Cutting a heptagonal antiprism into fragments: lower bounds in the Hubbard model

The 14 sites have one orbital each, and the 28 bonds are 1–2–…–14, 1–3, 1–13, 1–14, 2–4, 2–14, 3–5, 4–6, 5–7, 6–8, 7–9, 8–10, 9–11, 10–12, 11–13 and 12–14. The Hamiltonian is H = −t Σ hᵢⱼ + U Σ nᵢ↑nᵢ↓, where hᵢⱼ = Σσ (c†ᵢσ cⱼσ + h.c.) hops along a bond. Here t = 1 and U = 8, so energies are in units of t.

We bound E₀, the lowest energy of this finite lattice model with 12 electrons, using interacting pieces of at most five sites.

Bounds are rounded outwards (lower ones down, upper ones up), unless marked “about”. Gaps and percentages come from the printed numbers.

From above, the best determinant found, which breaks spin symmetry with |n↑ − n↓| up to 0.88, gives −8.923 and a matrix-product state of bond dimension 200 gives E₀ ≤ −11.706, with a hopping energy of −16.2. For a lower bound, put xᵢ = nᵢ − 1 and qᵢ = xᵢ²/2. Since Σxᵢ = −2, the on-site terms equal 8Σqᵢ − 8, and any multiple μ(Σxᵢ + 2) can be subtracted. If H is cut into pieces, E₀ is at least the sum of their lowest eigenvalues, each taken over all electron numbers N and spins S (Anderson's bound).

Start with the stars (a site and its neighbours). Each term is shared equally among those of the 14 pieces that contain it. Here μ = −1.2, which leaves a constant of −5.6. Like pieces share a row.

piece | how many | N, S | energy ≥
−0.25(h₁₂ + h₂₃ + h₃₄ + h₄₅) − (1/3)(h₁₃ + h₂₄ + h₃₅) + 1.6(q₁ + q₂ + q₃ + q₄ + q₅) + 0.24(x₁ + x₂ + x₃ + x₄ + x₅) | 14 | 5, 1/2 | −0.706

So E₀ ≥ −5.6 − 14×0.706 = −15.484. The pieces' ground states disagree: ⟨h₁₃⟩ is 0.90 in {1, 2, 3, 4, 5} but 1.15 in {1, 2, 3, 4, 14} (the symmetry-averaged trial state has 0.52), and ⟨q₁⟩ is 0.049 in {1, 2, 3, 4, 5} but 0.084 in {1, 2, 3, 13, 14} (the trial state has 0.111). Moving a little of a term to the piece where it contributes the higher energy raises the sum.

The next table tunes the shares, then adds a free-electron piece that spans the whole graph (its minimum is −Σ|one-electron levels|), and then lets overlapping pieces trade terms Sᵢ·Sⱼ, xᵢxⱼ and longer hops that cancel in the sum. Each entry has its own tuned μ.

pieces | how many | sites in each | equal | tuned | free piece | trades | gap/hopping energy | seconds
bonds | 28 | 2 | −32.73 | −32.73 | −21.65 | −21.65 | 61% | 0.2
stars | 14 | 5 | −15.29 | −14.47 | −14.47 | −14.24 | 16% | 0.6
connected triples | 56 | 3 | −25.66 | −20.66 | −19.00 | −18.60 | 43% | 0.5
triangles | 14 | 3 | −22.54 | −22.11 | −19.07 | −19.07 | 45% | 0.2
connected sets of four | 112 | 4 | −23.32 | −16.69 | −16.63 | −16.03 | 27% | 2.5
fused triangles (joined in pairs where they share a bond) | 14 | 4 | −17.55 | −16.88 | −16.65 | −16.49 | 30% | 0.3

For the stars, the three steps remove 23%, 0% and 6% of the equal shares' gap. Without the free piece, the tuned bonds do worse than simply dropping U, which gives about −23.40.

Here is a whole certificate on the stars, with the shares from the column “trades” rounded. Here μ = −1.45, which leaves a constant of −5.1. One piece is left with no terms. Copies are images under the symmetries of H. A piece's slack is its mean in the symmetry-averaged trial state less its bound.

piece | copies | N, S | energy ≥ | slack
−0.22(h₁₂ + h₄₅) − 0.28(h₁₃ + h₂₃ + h₃₄ + h₃₅) − 0.44h₂₄ + 0.7(q₁ + q₅) + 1.66(q₂ + q₄) + 3.28q₃ + 0.14(x₁ + x₅) + 0.23(x₂ + x₄) + 0.71x₃ − 0.27(x₁x₂ + x₄x₅) + 0.28(x₁x₃ + x₃x₅) + 0.27(x₂x₃ + x₃x₄) − 0.56x₂x₄ + 0.08(S₁·S₃ + S₃·S₅) − 0.16S₂·S₄ | 14 | 4, 1 | −0.656 | 0.184

So E₀ ≥ −5.1 − 14×0.656 = −14.284. The best entry in the table of all the cuts gives −14.24 ≤ E₀ ≤ −11.706.